Bounds on ⟨1/r₂⟩ and ⟨1/r₁₂⟩ in the lowest S state of charges −1, −1, +3 with masses 3, 2, ∞

Particles 1, 2 and 3 have charges −1, −1, +3 and masses 3, 2, ∞, and move in continuous space. With ħ = 1,
H = p₁²/6 + p₂²/4 − 3/r₁ − 3/r₂ + 1/r₁₂,
where r₁ and r₂ are measured from particle 3.
The S sector has L = 0 and even parity. Enclose ⟨1/r₂⟩ and ⟨1/r₁₂⟩ in the lowest S state of the exact problem.

Bounds and intervals are rounded outwards (lower ends down, upper ends up). Percentages come from the printed bounds.

Let E(h) be the sector's lowest level for H + hO. The exact state of H is a trial function for it, so E(h) ≤ E(0) + h⟨O⟩, and for h > 0
(E(h) − E(0))/h ≤ ⟨O⟩ ≤ (E(0) − E(−h))/h.
Both sides need lower bounds on E(±h), but only an upper bound on E(0), which Rayleigh–Ritz gives. The lower bounds are Temple's E ≥ ⟨H⟩ − σ²/(ρ − ⟨H⟩), with σ² the variance of Lehmann's optimal function. The number ρ bounds the second level of H ± hO from below. It comes from a comparison atom with a fixed centre, by Bazley's projection, which replaces 1/r₁₂ by the inverse of the matrix of r₁₂ on a few hydrogenic states. If each energy is enclosed to within δ, then for small h the interval's width is about |E″|h + 2δ/h, and the two errors balance at h = √(2δ/|E″|).

O = 1/r₂ in the S state. The functions are
ψ = P(Ω) exp(−9r₁ − 8.1r₂) + P(Ω − 1) exp(−12r₁ − 6r₂) + P(Ω − 1) exp(−15r₁ − 15r₂),
where each P(n) is any polynomial of degree n in r₁, r₂, r₁₂ (absent for n < 0).
h | ⟨O⟩ at Ω = 2 (18 terms, 0.2 s) | ⟨O⟩ at Ω = 4 (75 terms, 2 s) | ⟨O⟩ at Ω = 6 (196 terms, 20 s)
0.1 | [4.2, 5.5] | [4.84, 5.10] | [4.85, 5.10]
0.03 | [3.4, 6.4] | [4.925, 5.016] | [4.934, 5.008]
0.01 | [0.5, 9.2] | [4.931, 5.011] | [4.958, 4.985]
0.003 | [−10, 19] | [4.87, 5.07] | [4.964, 4.978]
0.001 | [−38, 48] | [4.69, 5.25] | [4.961, 4.981]
0.0003 | [−137, 147] | [4.0, 5.9] | [4.942, 5.000]
At h = −0.003, H + hO = (1/6)p₁² + 0.25p₂² − 3/r₁ − 3.003/r₂ + 1/r₁₂. Without the repulsion its second level is 1s2s at −15.755, and projecting on 7 states gives −14.707, which rounds down to ρ = −14.71. The last column's entry at h = 0.003 comes from E(−0.003) ≥ −18.4564243, E(0) ≤ −18.4414913 and E(0.003) ≥ −18.4265971, and the others likewise from bounds that aren't shown. The Ritz functions themselves give ⟨O⟩ = 5.018, 4.971 and 4.971, uncertified. Second differences of Ritz values give |E″| ≈ 2.4, so the balance predicts h ≈ 0.015 at Ω = 4 (δ = 2.7e-4) and h ≈ 0.0027 at Ω = 6 (δ = 8.5e-6), and is quoted only where it fits the table.

O = 1/r₁₂ in the S state.
h | ⟨O⟩ at Ω = 2 (18 terms, 0.1 s) | ⟨O⟩ at Ω = 4 (75 terms, 2 s) | ⟨O⟩ at Ω = 6 (196 terms, 20 s)
0.1 | [3.09, 4.05] | [3.602, 3.692] | [3.605, 3.690]
0.03 | [2.1, 5.0] | [3.625, 3.669] | [3.634, 3.661]
0.01 | [−0.7, 7.9] | [3.615, 3.679] | [3.642, 3.653]
0.003 | [−11, 18] | [3.55, 3.74] | [3.6436, 3.6519]
0.001 | [−39, 46] | [3.37, 3.92] | [3.638, 3.657]
0.0003 | [−138, 146] | [2.7, 4.6] | [3.619, 3.677]
At h = −0.003, H + hO = (1/6)p₁² + 0.25p₂² − 3/r₁ − 3/r₂ + 0.997/r₁₂. Without the repulsion its second level is 1s2s at −15.750, and projecting on 7 states gives −14.706, which rounds down to ρ = −14.71. The last column's entry at h = 0.003 comes from E(−0.003) ≥ −18.4524469, E(0) ≤ −18.4414913 and E(0.003) ≥ −18.4305605, and the others likewise from bounds that aren't shown. The Ritz functions themselves give ⟨O⟩ = 3.6761, 3.6478 and 3.6477, uncertified. Second differences of Ritz values give |E″| ≈ 0.84, so the balance predicts h ≈ 0.025 at Ω = 4 (δ = 2.7e-4) and h ≈ 0.0045 at Ω = 6 (δ = 8.5e-6), and is quoted only where it fits the table.

What follows, from the best two ends in each table.
4.964 ≤ ⟨1/r₂⟩ ≤ 4.978, a width of 0.28% of its midpoint. By Jensen's inequality ⟨r₂⟩ ≥ 0.200.
3.6436 ≤ ⟨1/r₁₂⟩ ≤ 3.6519, a width of 0.23% of its midpoint. By Jensen's inequality ⟨r₁₂⟩ ≥ 0.273.